Hydrogen in a spherical cavity with a screening cloud: Temple and Lehmann bounds

In atomic units, H = −½∇² − 1/r + 0.3 − 0.004r² acts in the 3D continuum region r < 5, with ψ = 0 at r = 5. The terms after the first two are the potential of a uniform cloud of charge −1 that fills the ball. Enclose E, the lowest level with ℓ = 3. Levels are counted within that sector.

Bounds, including intermediate ones, are rounded outwards (lower ones down, upper ones up). Gaps and percentages come from the printed numbers.

If E < ρ ≤ E₂, the second level, then (H − E)(H − ρ) ≥ 0. That gives Temple's E ≥ ⟨H⟩ − variance/(ρ − ⟨H⟩) whenever ⟨H⟩ < ρ. The terms 0.3 − 0.004r² are at least 0.2. Removing the wall at r = 5 lowers every level, to the Coulomb level n = 3 + 2 = 5, so E₂ ≥ −1²/(2·5²) + 0.2 = 0.1800. A share 0.12 of the kinetic energy holds −1/r above its level n = 4, −0.03125/0.12. The other 0.88 sees the empty cavity, whose second level exceeds 2.17, so E₂ ≥ 0.88·2.17 − 0.03125/0.12 + 0.2 ≥ 1.849. The tangent 1/r ≤ (13/8)/r² + 2/13 turns the empty cavity's Bessel order 7/2 into 3. That function's second positive zero exceeds 9.761, so E₂ ≥ 9.761²/50 − 2/13 + 0.2 ≥ 1.951. Rounding down, take ρ = 1.9.

Put r = 5x and write the radial function as r³ f(x). On 0 < x < 1,
  Hf = [−x f″ − 8f′ − (10 − 15x + 5x³)f]/(50x).
The measure is x⁸ dx, and f needs f(1) = 0. The first three basis functions are
  f₁ = 1 − x,  Hf₁ = −(1/25)/x + 1/2 − (3/10)x − (1/10)x² + (1/10)x³
  f₂ = x − x²,  Hf₂ = −(4/25)/x + 4/25 + ½x − (3/10)x² − (1/10)x³ + (1/10)x⁴
  f₃ = x² − x³,  Hf₃ = −9/25 + (2/5)x + ½x² − (3/10)x³ − (1/10)x⁴ + (1/10)x⁵
i, j | ⟨fᵢ, fⱼ⟩ | ⟨fᵢ, Hfⱼ⟩ | ⟨Hfᵢ, Hfⱼ⟩
1, 1 | 1/495 | 37/17160 | 22921/6435000
1, 2 | 1/660 | 7823/4504500 | 419303/120120000
2, 2 | 1/858 | 3307/2252250 | 1233851/340340000
1, 3 | 1/858 | 536/375375 | 809947/235620000
2, 3 | 1/1092 | 15073/12012000 | ≈0.00371376973
3, 3 | 1/1365 | 4519/4084080 | 7118702/1818691875

Alone, f₁ has ⟨H⟩ = 111/104 ≈ 1.0673 and variance 0.6240. Subtracting 0.6240/0.8327 ≈ 0.7494 gives E ≥ 0.317.
The 2×2 secular equation 1194375ε² − 4394075ε + 3039146 = 0 has roots 0.92343 and 2.7556 (rounded up), so E ≤ 0.92343. Lehmann's vector, which maximizes the Temple bound, is near
  f = 11f₁ − 9f₂ = 11 − 20x + 9x²,
  Hf = 1/x + 203/50 − (39/5)x + (8/5)x² + 2x³ − (9/10)x⁴,
with ⟨H⟩ = 64797/70000 ≈ 0.92567 and variance 0.005103. Subtracting 0.005103/0.9743 ≈ 0.00524 gives E ≥ 0.92043.
The 3×3 secular equation ε³ − 8.524657ε² + 18.45053ε − 10.55172 ≈ 0 has roots 0.92262, 2.0659 and 5.5363 (rounded up), so E ≤ 0.92262. Lehmann's vector is near
  f = 9f₁ − 12f₂ + 4f₃ = 9 − 21x + 16x² − 4x³,
  Hf = (39/25)/x + 57/50 − (71/10)x + (47/10)x² + (9/10)x³ − (8/5)x⁴ + (2/5)x⁵,
with ⟨H⟩ = 561947/608600 ≈ 0.92334 and variance 0.001439. Subtracting 0.001439/0.9767 ≈ 0.00147 gives E ≥ 0.92187.

More polynomials close the gap, which is given relative to Δ = E₂ − E ≈ 1.13:
functions | Ritz upper | Temple with Ritz's vector | Lehmann lower | gap/Δ | seconds
1 | 1.07 | 0.31 | 0.31 | 0.67 | 0.001
2 | 0.9235 | 0.9089 | 0.9204 | 0.0027 | 0.002
3 | 0.92262 | 0.92054 | 0.92191 | 6.3e-4 | 0.003
4 | 0.922425 | 0.922348 | 0.922402 | 2.0e-5 | 0.004
6 | 0.922421877 | 0.922421836 | 0.922421863 | 1.2e-8 | 0.007

The lower bound that each floor gives, with three functions (the last is min Hψ/ψ for a polynomial with one node):
floor | ρ | Lehmann
free atom | 0.18 | no bound
shared kinetic energy | 1.849 | 0.921853
inverse-square tangent | 1.951 | 0.921972
local energy | 2.05 | 0.922129
At ρ = 1.9, raising the lower bound from 0.92191 to 0.922421863 closes 72% of the 3-function gap.

The sector's lowest level of H + gr² is concave in g, with slope ⟨r²⟩. Local-energy bounds put it above 0.934226 at g = 0.001, above 0.910586 at g = −0.001 and below 0.922422 at g = 0. The two chords give 11.804 ≤ ⟨r²⟩ ≤ 11.836.